A wire network of six cells at flux 2/5 per square

1 1 2 ·
3 3 4 5
6 6 6 6

Equal digits mark the unit squares of one cell, and thin wires follow the cells' outlines. With f = 2/5 flux quanta per square, bound the lowest eigenvalue λ of (−i d/ds − a)², where a is the vector potential along a wire and junctions are Kirchhoff. In a superconductor, λ sets the Little–Parks shift of Tc.

Bounds are rounded outwards (lower ones down, upper ones up). Percentages come from the printed bounds.

From the picture's lower left corner, the junctions are at A(2, 3), B(0, 2), C(2, 2), D(3, 2), E(0, 1), F(2, 1), G(3, 1), H(4, 1). A ring of length P whose flux is δ from an integer costs at least (2πδ/P)². Share out each wire's kinetic energy among rings:

cells enclosed | wires | P | flux | level | share | share×level ≥
1 | AB AC BC | 6 | 4/5 | π²/225 | 1/4 | 0.0109
2 | AC AD CD | 4 | 2/5 | π²/25 | 1/4 | 0.0986
3 | BC BE CF EF | 6 | 4/5 | π²/225 | 1/4 | 0.0109
5 | DG DH GH | 4 | 2/5 | π²/25 | 1/4 | 0.0986
6 | EF EH FG GH | 10 | 8/5 | 4π²/625 | 1/2 | 0.0315
1, 3 | AB AC BE CF EF | 8 | 8/5 | π²/100 | 1/4 | 0.0246
3, 6 | BC BE CF EH FG GH | 12 | 12/5 | π²/225 | 1/4 | 0.0109
1, 2, 4 | AB AD BC CF DG FG | 10 | 8/5 | 4π²/625 | 1/4 | 0.0157
1, 2, 3, 4, 5, 6 | AB AD BE DH EH | 14 | 22/5 | 4π²/1225 | 1/4 | 0.0080

No wire's shares may exceed 1 in all, and each wire collects share×level from every ring through it. The phase θ is for later.

wire | cells beside it | ℓ | θ = 2πf∫x dy | share used | cost per probability
AB | 1 | 3 | 0 | 1 | 0.0109 + 0.0246 + 0.0157 + 0.0080 = 0.0592
AC | 1, 2 | 1 | −8π/5 | 3/4 | 0.0109 + 0.0986 + 0.0246 = 0.1341
AD | 2 | 2 | −12π/5 | 3/4 | 0.0986 + 0.0157 + 0.0080 = 0.1223
BC | 1, 3 | 2 | 0 | 1 | 0.0109 + 0.0109 + 0.0109 + 0.0157 = 0.0484
BE | 3 | 1 | 0 | 1 | 0.0109 + 0.0246 + 0.0109 + 0.0080 = 0.0544
CD | 2, 4 | 1 | 0 | 1/4 | 0.0986
CF | 3, 4 | 1 | −8π/5 | 1 | 0.0109 + 0.0246 + 0.0109 + 0.0157 = 0.0621
DG | 4, 5 | 1 | −12π/5 | 1/2 | 0.0986 + 0.0157 = 0.1143
DH | 5 | 2 | −16π/5 | 1/2 | 0.0986 + 0.0080 = 0.1066
EF | 3, 6 | 2 | 0 | 1 | 0.0109 + 0.0315 + 0.0246 = 0.0670
EH | 6 | 6 | 16π/5 | 1 | 0.0315 + 0.0109 + 0.0080 = 0.0504
FG | 4, 6 | 1 | 0 | 1 | 0.0315 + 0.0109 + 0.0157 = 0.0581
GH | 5, 6 | 1 | 0 | 1 | 0.0986 + 0.0315 + 0.0109 = 0.1410

The cheapest wire bounds the whole, so λ ≥ 0.0484, set by BC. From above, London's trial state has constant modulus. If its phase winds (1, 0, 1, 1, 0, 1) times around the cells, its loop currents 2πj obey Kirchhoff's equations, with lengths as resistances and winding − flux as the source:

6j₁ − j₂ − 2j₃ = 1 − 4/5
−j₁ + 4j₂ − j₄ = −2/5
−2j₁ + 6j₃ − j₄ − 2j₆ = 1 − 4/5
−j₂ − j₃ + 4j₄ − j₅ − j₆ = 1 − 2/5
−j₄ + 4j₅ − j₆ = −2/5
−2j₃ − j₄ − j₅ + 10j₆ = 1 − 8/5

Thus j ≈ (0.03982, −0.06136, 0.05013, 0.11474, −0.08302, −0.04680), and Σj×(right side) ≈ 0.1727. Times 4π², over the total length 24, this gives λ ≤ 0.2841. The windings (1, 0, 1, 0, 0, 2) give the next-lowest value, 0.3050.

Solving on each wire gives an exact count. The levels below k² number Σ⌊kℓ/π⌋ plus the negative pivots of the Hermitian matrix with diagonal Σ cot kℓ and off-diagonals −Σexp(iθ)/sin kℓ.

Here every kℓ is below π, so only the pivots count.

k | pivots, A to H | count
0.3495 | 4.51, 4.21, 6.65, 6.54, 1.01, 2.43, 4.62, 0.0048 | 0
0.3496 | 4.51, 4.21, 6.65, 6.54, 1.01, 2.42, 4.62, −0.0091 | 1

The count gives 0.122150 ≤ λ ≤ 0.122221. The rings reach 40% of that upper bound, and London's exceeds it by 132%.

The three methods at this and other fields:

flux f | rings' bound, best shares | λ | London's bound | windings
1/16 | 0.0354 | 0.0555 to 0.0556 | 0.0598 | (0, 0, 0, 0, 0, 0)
1/8 | 0.0511 | 0.0949 to 0.0950 | 0.119 | (0, 0, 0, 0, 0, 1)
3/16 | 0.0513 | 0.103 to 0.104 | 0.177 | (1, 0, 0, 0, 0, 1)
1/4 | 0.0685 | 0.112 to 0.113 | 0.231 | (0, 0, 1, 0, 0, 1)
3/8 | 0.0704 | 0.123 to 0.124 | 0.289 | (1, 0, 1, 0, 0, 2)
2/5 | 0.0502 | 0.122150 to 0.122221 | 0.285 | (1, 0, 1, 1, 0, 1)
1/2 | 0.0685 | 0.0871 to 0.0872 | 0.239 | (1, 0, 1, 1, 0, 2)